Mean-field theory and entanglement in the transverse-field Ising model on a hexagon

Each site has a spin ½ with Pauli matrices X, Y, Z, and a string is a product of these. Is the lowest energy of a product of single-site states also a lower bound on the lowest eigenvalue E₀?
  (a) H = −Z₁Z₂ − 3Z₁Z₆ − 3Z₂Z₃ − Z₃Z₄ − 2Z₄Z₅ − Z₅Z₆ − 2X₁ − 2X₂ − 3X₃ − 2X₄ − 2X₅ − 3X₆
  (b) H = 3Z₁Z₂ + 3Z₁Z₆ + 3Z₂Z₃ + 3Z₃Z₄ + 3Z₄Z₅ + 3Z₅Z₆ − 4X₁ − 4X₂ − 4X₃ − 4X₄ − 4X₅ − 4X₆

Bounds are rounded outwards (lower ones down, upper ones up). Percentages come from the rounded numbers as printed.

(a) Such a product, with Bloch vectors (xᵢ, yᵢ, zᵢ), has the energy E = −z₁z₂ − 3z₁z₆ − 3z₂z₃ − z₃z₄ − 2z₄z₅ − z₅z₆ − 2x₁ − 2x₂ − 3x₃ − 2x₄ − 2x₅ − 3x₆. Each vector has length at most 1, so with one Lagrange multiplier for each site,
  L = 4(x₁² + z₁²) + 4(x₂² + z₂²) + (9/2)(x₃² + z₃²) + 3(x₄² + z₄²) + 3(x₅² + z₅²) + (9/2)(x₆² + z₆²) ≤ 23,
and completing the squares gives
  2E + L + 26/3 = (2x₁ − 1)² + (2x₂ − 1)² + (1/2)(3x₃ − 2)² + (1/3)(3x₄ − 2)² + (1/3)(3x₅ − 2)² + (1/2)(3x₆ − 2)² + (1/3)(−z₃ + 3z₄ − 2z₅)² + (1/4)(4z₁ − z₂ − 3z₆)² + (3/20)(5z₂ − 4z₃ − z₆)² + (1/15)(−2z₃ + 5z₅ − 3z₆)² + (1/6)(3z₃ − 2z₆)² + (5/6)z₆².
So every product of single-site states, and every mixture of them, has E ≥ −(23 + 26/3)/2 = −95/6 ≥ −15.8334.

Now allow entanglement, and take these blocks side by side (unnormalized, with Z = 1 on ↑):
  4|↑↑⟩ + 3|↑↓⟩ + 3|↓↑⟩ + 7|↓↓⟩ on sites 1 and 6, with ⟨X₁⟩ = ⟨X₆⟩ = 66/83, ⟨Z₁⟩ = ⟨Z₆⟩ = −33/83, ⟨Z₁Z₆⟩ = 47/83
  4|↑↑⟩ + 3|↑↓⟩ + 3|↓↑⟩ + 7|↓↓⟩ on sites 2 and 3, with ⟨X₂⟩ = ⟨X₃⟩ = 66/83, ⟨Z₂⟩ = ⟨Z₃⟩ = −33/83, ⟨Z₂Z₃⟩ = 47/83
  |↑↑⟩ + |↑↓⟩ + |↓↑⟩ + 2|↓↓⟩ on sites 4 and 5, with ⟨X₄⟩ = ⟨X₅⟩ = 6/7, ⟨Z₄⟩ = ⟨Z₅⟩ = −3/7, ⟨Z₄Z₅⟩ = 3/7
A term's mean is the product of its parts' means in the blocks. This gives ⟨H⟩ = −(−33/83)·(−33/83) − 3·(47/83) − 3·(47/83) − (−33/83)·(−3/7) − 2·(3/7) − (−3/7)·(−33/83) − 2·(66/83) − 2·(66/83) − 3·(66/83) − 2·(6/7) − 2·(6/7) − 3·(66/83) ≤ −16.1339. That is 1.9% deeper than the bound on products. So mean-field theory gives no lower bound, and every ground state is entangled.

On any set of mutually anticommuting strings P, Σ⟨P⟩² ≤ 1, because the operator Σ⟨P⟩P has the mean Σ⟨P⟩² and squares to that same number. These inequalities can be added with weights. The weighted sets
  2 × {Z₁Z₂, X₁}
  3 × {Z₂Z₃, X₂}
  3 × {Z₂Z₃, X₃}
  2 × {Z₃Z₄, X₃}
  3 × {Z₄Z₅, X₄}
  1 × {Z₄Z₅, X₅}
  1 × {Z₁Z₆, X₁}
  5 × {Z₁Z₆, X₆}
  2 × {Z₅Z₆, X₅}
add up to 2⟨Z₁Z₂⟩² + 6⟨Z₁Z₆⟩² + 6⟨Z₂Z₃⟩² + 2⟨Z₃Z₄⟩² + 4⟨Z₄Z₅⟩² + 2⟨Z₅Z₆⟩² + 3⟨X₁⟩² + 3⟨X₂⟩² + 5⟨X₃⟩² + 3⟨X₄⟩² + 3⟨X₅⟩² + 5⟨X₆⟩² ≤ 22. By Cauchy–Schwarz, with each squared coupling divided by its coefficient in that sum,
  ⟨H⟩² ≤ 22·(1/2 + 9/6 + 9/6 + 1/2 + 4/4 + 1/2 + 4/3 + 4/3 + 9/5 + 4/3 + 4/3 + 9/5) = 4763/15,
so all states have ⟨H⟩ ≥ −17.8195.

Hence −17.8195 ≤ E₀ ≤ −16.1339, a gap of 10% of the trial energy's depth below the spectrum's mean (at 0). Numerically (uncertified) E₀ ≈ −16.6178, so the lower bound has 71% of the slack.

(b) Here E = 3z₁z₂ + 3z₁z₆ + 3z₂z₃ + 3z₃z₄ + 3z₄z₅ + 3z₅z₆ − 4x₁ − 4x₂ − 4x₃ − 4x₄ − 4x₅ − 4x₆. With
  L = 6(x₁² + z₁²) + 6(x₂² + z₂²) + 6(x₃² + z₃²) + 6(x₄² + z₄²) + 6(x₅² + z₅²) + 6(x₆² + z₆²) ≤ 36,
we have
  2E + L + 16 = (2/3)(3x₁ − 2)² + (2/3)(3x₂ − 2)² + (2/3)(3x₃ − 2)² + (2/3)(3x₄ − 2)² + (2/3)(3x₅ − 2)² + (2/3)(3x₆ − 2)² + (3/2)(2z₁ + z₂ + z₆)² + (3/2)(z₂ + 2z₃ + z₄)² + (3/4)(2z₂ − z₄ − z₆)² + (3/2)(z₄ + 2z₅ + z₆)² + (9/4)(z₄ − z₆)².
So every product of single-site states has E ≥ −(36 + 16)/2 = −26.

Now allow entanglement, and take these blocks side by side:
  3|↑↑↑⟩ + 2|↑↑↓⟩ + 7|↑↓↑⟩ + 3|↑↓↓⟩ + 2|↓↑↑⟩ + 2|↓↑↓⟩ + 3|↓↓↑⟩ + |↓↓↓⟩ on sites 1, 2 and 3, with ⟨X₁⟩ = ⟨X₃⟩ = 68/89, ⟨Z₁⟩ = ⟨Z₃⟩ = 53/89, ⟨X₂⟩ = 70/89, ⟨Z₁Z₂⟩ = ⟨Z₂Z₃⟩ = −43/89
  |↑↑↑⟩ + 3|↑↑↓⟩ + 2|↑↓↑⟩ + 2|↑↓↓⟩ + 3|↓↑↑⟩ + 7|↓↑↓⟩ + 2|↓↓↑⟩ + 3|↓↓↓⟩ on sites 4, 5 and 6, with ⟨X₄⟩ = ⟨X₆⟩ = 68/89, ⟨Z₄⟩ = ⟨Z₆⟩ = −53/89, ⟨X₅⟩ = 70/89, ⟨Z₄Z₅⟩ = ⟨Z₅Z₆⟩ = −43/89
This gives ⟨H⟩ = 3·(−43/89) + 3·(53/89)·(−53/89) + 3·(−43/89) + 3·(53/89)·(−53/89) + 3·(−43/89) + 3·(−43/89) − 4·(68/89) − 4·(70/89) − 4·(68/89) − 4·(68/89) − 4·(70/89) − 4·(68/89) ≤ −26.4423. That is 1.7% deeper than the bound on products, so the ground state is entangled.

The weighted sets
  1 × {Z₁Z₂, X₁}
  1 × {Z₂Z₃, X₂}
  1 × {Z₃Z₄, X₃}
  1 × {Z₄Z₅, X₄}
  1 × {Z₁Z₆, X₆}
  1 × {Z₅Z₆, X₅}
add up to ⟨Z₁Z₂⟩² + ⟨Z₁Z₆⟩² + ⟨Z₂Z₃⟩² + ⟨Z₃Z₄⟩² + ⟨Z₄Z₅⟩² + ⟨Z₅Z₆⟩² + ⟨X₁⟩² + ⟨X₂⟩² + ⟨X₃⟩² + ⟨X₄⟩² + ⟨X₅⟩² + ⟨X₆⟩² ≤ 6. By Cauchy–Schwarz,
  ⟨H⟩² ≤ 6·(9 + 9 + 9 + 9 + 9 + 9 + 16 + 16 + 16 + 16 + 16 + 16) = 900,
so all states have ⟨H⟩ ≥ −30.

Hence −30 ≤ E₀ ≤ −26.4423, a gap of 13% of the trial energy's depth below the spectrum's mean (at 0). Numerically E₀ ≈ −27.6391, so the lower bound has 66% of the slack.